Replacing an exponential by a rational function for a Yukawa well in two dimensions

(a) A particle in two dimensions has H = −∇² + V with V = −4/r − 36e^(−r)/r (ħ²/2m = 1). E₀ is its lowest energy. Enclose E₀ using only rational arithmetic for the lower bound.
(b) E₀ is its lowest energy with angular momentum ℓ = 1. The rest is as in (a).
(c) E₀ is its lowest energy with angular momentum ℓ = 3. The rest is as in (a).

Bounds are rounded outwards (lower ones down, upper ones up). Gaps and percentages come from the rounded numbers as printed.

(a) The ground state has no node, so work among radial states. Here ∇²ψ = ψ″ + ψ′/r, with weight r.

For real W(r), integrating ‖ψ′ + Wψ‖² by parts gives H = A†A + U, with A = d/dr + W and U = V + div W − W², where div W = W′ + W/r (it is enough to treat ψ that vanish near r = 0). As A†A ≥ 0, E₀ ≥ inf U, and a number lies under U if the difference can be written with no negative term. Cutting the series of e^r makes the well deeper, so V may be replaced by a rational function under it.

With V ≥ −4/r − 36/(r + r²) and W = 40,
  div W − W² = −40(40r − 1)/r
  (r + 1)(U + 1600) = 36 ≥ 0
so E₀ ≥ −1600.

With V ≥ −4/r − 36/(r + r² + r³/2) and W = 80(r + 1)/(r² + 2r + 2),
  div W − W² = −80(80r³ + 159r² + 76r − 2)/(r(r² + 2r + 2)²)
  (r² + 2r + 2)²(U + 31299/20) = 31299r⁴/20 + 31279r³/5 + 30518r²/5 − 1522r/5 + 19/5 = (579121/95)(r − 19/761)² + 31299r⁴/20 + 31279r³/5 + 721r²/95 ≥ 0
so E₀ ≥ −31299/20 = −1564.95.

Upper bound. With the true V, ψ = e^(−ar) has ⟨H⟩ = a² − 8a − 72a(2a/(2a + 1)), least near a = 40.0. For a = 40, E₀ ≤ 1600 − 320 − 2880(80/81) = −14080/9 < −1564.44.

So −1564.95 ≤ E₀ ≤ −1564.44, a gap of 0.032% of the kinetic energy (1600). Numerically (uncertified) E₀ ≈ −1564.444. On the same scale the lower bounds −1600.00 and −1564.95 miss it by 2.2% and 0.032%, and the upper by 0.00025%.

(b) Writing ψ = re^(iθ)f(r) makes f a radial function in 4 dimensions, with ∇²f = f″ + 3f′/r and weight r³.

For real W(r), integrating ‖f′ + Wf‖² by parts gives H = A†A + U, with A = d/dr + W and U = V + div W − W², where div W = W′ + 3W/r (it is enough to treat f that vanish near r = 0).

With V ≥ −4/r − 36/(r + r²) and W = (95r + 107)/(8(r + 1)),
  div W − W² = −(9025r³ + 18050r² + 6697r − 2568)/(64r(r + 1)²)
  r(r + 1)²(U + 587/4) = 367r³/64 + 239r²/32 − 121r/64 + 1/8 = (r − 1/8)²(367r/64 + 8) + 231r²/256 + 81r/4096 ≥ 0
so E₀ ≥ −587/4 = −146.75.

With V ≥ −4/r − 36/(r + r² + r³/2) and W = (60r + 67)/(5(r + 1)),
  div W − W² = −3(1200r³ + 2380r² + 873r − 335)/(25r(r + 1)²)
  r(r + 1)²(r² + 2r + 2)(U + 145) = r⁵ + 12r⁴/5 + 876r³/25 + 737r²/25 − 178r/25 + 2/5 = r³(r + 6/5)² + (r − 1/8)²(168r/5 + 147/25) + 32(r − 247/2560)² + 419/40960 ≥ 0
so E₀ ≥ −145.

Upper bound. With the true V, f = e^(−ar) has ⟨H⟩ = a² − 8a/3 − 24a(2a/(2a + 1))³, least near a = 13.2. For a = 40/3, E₀ ≤ 1600/9 − 320/9 − 320(80/83)³ < −144.318.

So −145.000 ≤ E₀ ≤ −144.318, a gap of 0.39% of the kinetic energy (175). Numerically (uncertified) E₀ ≈ −144.3280. On the same scale the lower bounds −146.750 and −145.000 miss it by 1.4% and 0.38%, and the upper by 0.0057%.

(c) Writing ψ = r³e^(3iθ)f(r) makes f a radial function in 8 dimensions, with ∇²f = f″ + 7f′/r and weight r⁷.

For real W(r), integrating ‖f′ + Wf‖² by parts gives H = A†A + U, with A = d/dr + W and U = V + div W − W², where div W = W′ + 7W/r (it is enough to treat f that vanish near r = 0).

With V ≥ −4/r − 36/(r + r²) and W = 3(r + 2)/(r + 1),
  div W − W² = −3(3r³ + 5r² − 8r − 14)/(r(r + 1)²)
  r(r + 1)²(U + 62/5) = 17r³/5 + 29r²/5 − 38r/5 + 2 = (r − 1/2)²(17r/5 + 293/40) + (15/8)(r − 3/10)² ≥ 0
so E₀ ≥ −62/5 = −12.4.

With V ≥ −4/r − 36/(r + r² + r³/2) and W = (11r + 26)/(4(r + 1)),
  div W − W² = −(121r³ + 264r² − 300r − 728)/(16r(r + 1)²)
  r(r + 1)²(r² + 2r + 2)(U + 17/2) = 15r⁵/16 − 13r⁴/8 + 113r³/8 + r² − 45r/2 + 11 = (r − 2/3)²[(15/16)r(r − 1/5)² + 3161r/240 + 97/9] + 8(r − 7/8)² + 55/648 ≥ 0
so E₀ ≥ −17/2 = −8.5.

Upper bound. With the true V, f = e^(−ar) has ⟨H⟩ = a² − 8a/7 − (72a/7)(2a/(2a + 1))⁷, least near a = 4.85. For a = 5, E₀ ≤ 25 − 40/7 − (360/7)(10/11)⁷ < −7.10.

So −8.50 ≤ E₀ ≤ −7.10, a gap of 6.0% of the kinetic energy (23.4). Numerically (uncertified) E₀ ≈ −7.181. On the same scale the lower bounds −12.40 and −8.50 miss it by 22% and 5.6%, and the upper by 0.35%.